Kambe's coupling scheme for a Heisenberg magnet on a graph of seven sites and 15 bonds

Site i has spin sᵢ and spin vector Sᵢ (ħ = 1). Find the lowest eigenvalue E₀, and the fields h at which the magnetization jumps when −hΣᵢ Sᵢᶻ is added, for
  (a) H = S₁·S₂ + S₁·S₃ + S₁·S₄ + S₁·S₅ + S₁·S₆ + S₁·S₇ + 2S₂·S₃ + 2S₂·S₆ + 2S₂·S₇ + 2S₃·S₆ + 2S₃·S₇ + 2S₄·S₆ + 2S₄·S₇ + 2S₅·S₆ + 2S₅·S₇, with all spins 1
  (b) H = 2S₁·S₂ + 2S₁·S₃ + 2S₁·S₄ + 2S₁·S₅ + 2S₁·S₆ + 2S₁·S₇ + S₂·S₃ + 4S₂·S₆ + 4S₂·S₇ + 4S₃·S₆ + 4S₃·S₇ + 4S₄·S₆ + 4S₄·S₇ + 4S₅·S₆ + 4S₅·S₇, with all spins 1/2
  (c) H = 3S₁·S₂ + 3S₁·S₃ + 3S₁·S₄ + 3S₁·S₅ + 3S₁·S₆ + 3S₁·S₇ + 2S₂·S₃ − 2S₂·S₆ − 2S₂·S₇ − 2S₃·S₆ − 2S₃·S₇ − 2S₄·S₆ − 2S₄·S₇ − 2S₅·S₆ − 2S₅·S₇, with spin 3/2 on sites 1, 2 and 3; 1/2 on sites 4, 5, 6 and 7

(a) Let A = S₂ + S₃, B = S₄ + S₅, C = A + B, D = S₆ + S₇, F = C + D, S = S₁ + F. Then
  H = 2S₂·S₃ + 2C·D + S₁·F = A² − C² − D² + (1/2)F² + (1/2)S² − 5.
These squares commute, a group of spin p has the square p(p + 1), and only the triangle rule ties their spins. For each spin of each group, keep the least sum of the terms within it, with the spins of its two parts that reach it:
  For A, spin 0 gives 0; 1 gives 2; 2 gives 6
  For B, spin 0 gives 0; 1 gives 0; 2 gives 0
  For C, spin 0 from (0, 0) gives 0; 1 from (0, 1) gives −2; 2 from (0, 2) gives −6; 3 from (1, 2) gives 2 − 12 = −10; 4 from (2, 2) gives 6 − 20 = −14
  For D, spin 0 gives 0; 1 gives −2; 2 gives −6
  For F, spin 0 from (2, 2) gives −6 − 6 = −12; 1 from (3, 2) gives −10 − 6 + 1 = −15; 2 from (4, 2) gives −14 − 6 + 3 = −17; 3 from (4, 2) gives −14 − 6 + 6 = −14; 4 from (4, 2) gives −14 − 6 + 10 = −10; 5 from (4, 2) gives −14 − 6 + 15 = −5; 6 from (4, 2) gives −14 − 6 + 21 = 1
  For S, spin 0 from (1, 1) gives −15; 1 from (1, 2) gives −17 + 1 = −16; 2 from (1, 2) gives −17 + 3 = −14; 3 from (1, 2) gives −17 + 6 = −11; 4 from (1, 3) gives −14 + 10 = −4; 5 from (1, 4) gives −10 + 15 = 5; 6 from (1, 5) gives −5 + 21 = 16; 7 from (1, 6) gives 1 + 28 = 29

So E₀ = −16 − 5 = −21, at total spin 1. Minimizing each square separately would give −31, 48% too low. The slopes of the lower convex hull of the last line are the fields: the magnetization jumps to 2 at h = 2, to 3 at h = 3, to 4 at h = 7, to 5 at h = 9, to 6 at h = 11 and to 7 at h = 13.

(b) With the same groups,
  H = S₂·S₃ + 4C·D + 2S₁·F = (1/2)A² − 2C² − 2D² + F² + S² − 3/2.
The least partial sums are
  For A, spin 0 gives 0; 1 gives 1
  For B, spin 0 gives 0; 1 gives 0
  For C, spin 0 from (0, 0) gives 0; 1 from (0, 1) gives −4; 2 from (1, 1) gives 1 − 12 = −11
  For D, spin 0 gives 0; 1 gives −4
  For F, spin 0 from (1, 1) gives −4 − 4 = −8; 1 from (2, 1) gives −11 − 4 + 2 = −13; 2 from (2, 1) gives −11 − 4 + 6 = −9; 3 from (2, 1) gives −11 − 4 + 12 = −3
  For S, spin 1/2 from (1/2, 1) gives −13 + 3/4 = −49/4; 3/2 from (1/2, 1) gives −13 + 15/4 = −37/4; 5/2 from (1/2, 2) gives −9 + 35/4 = −1/4; 7/2 from (1/2, 3) gives −3 + 63/4 = 51/4

So E₀ = −49/4 − 3/2 = −55/4, at total spin 1/2. Minimizing each square separately would give −67/4, 22% too low. The magnetization jumps to 3/2 at h = 3, to 5/2 at h = 9 and to 7/2 at h = 13.

(c) With the same groups,
  H = 2S₂·S₃ − 2C·D + 3S₁·F = A² + C² + D² − (5/2)F² + (3/2)S² − 105/8.
The least partial sums are
  For A, spin 0 gives 0; 1 gives 2; 2 gives 6; 3 gives 12
  For B, spin 0 gives 0; 1 gives 0
  For C, spin 0 from (0, 0) gives 0; 1 from (0, 1) gives 2; 2 from (1, 1) gives 2 + 6 = 8; 3 from (2, 1) gives 6 + 12 = 18; 4 from (3, 1) gives 12 + 20 = 32
  For D, spin 0 gives 0; 1 gives 2
  For F, spin 0 from (0, 0) gives 0; 1 from (0, 1) gives 2 − 5 = −3; 2 from (1, 1) gives 2 + 2 − 15 = −11; 3 from (2, 1) gives 8 + 2 − 30 = −20; 4 from (3, 1) gives 18 + 2 − 50 = −30; 5 from (4, 1) gives 32 + 2 − 75 = −41
  For S, spin 1/2 from (3/2, 2) gives −11 + 9/8 = −79/8; 3/2 from (3/2, 3) gives −20 + 45/8 = −115/8; 5/2 from (3/2, 4) gives −30 + 105/8 = −135/8; 7/2 from (3/2, 5) gives −41 + 189/8 = −139/8; 9/2 from (3/2, 5) gives −41 + 297/8 = −31/8; 11/2 from (3/2, 5) gives −41 + 429/8 = 101/8; 13/2 from (3/2, 5) gives −41 + 585/8 = 257/8

So E₀ = −139/8 − 105/8 = −61/2, at total spin 7/2. Minimizing each square separately would give −87, 185% too low. The magnetization jumps to 9/2 at h = 27/2, to 11/2 at h = 33/2 and to 13/2 at h = 39/2.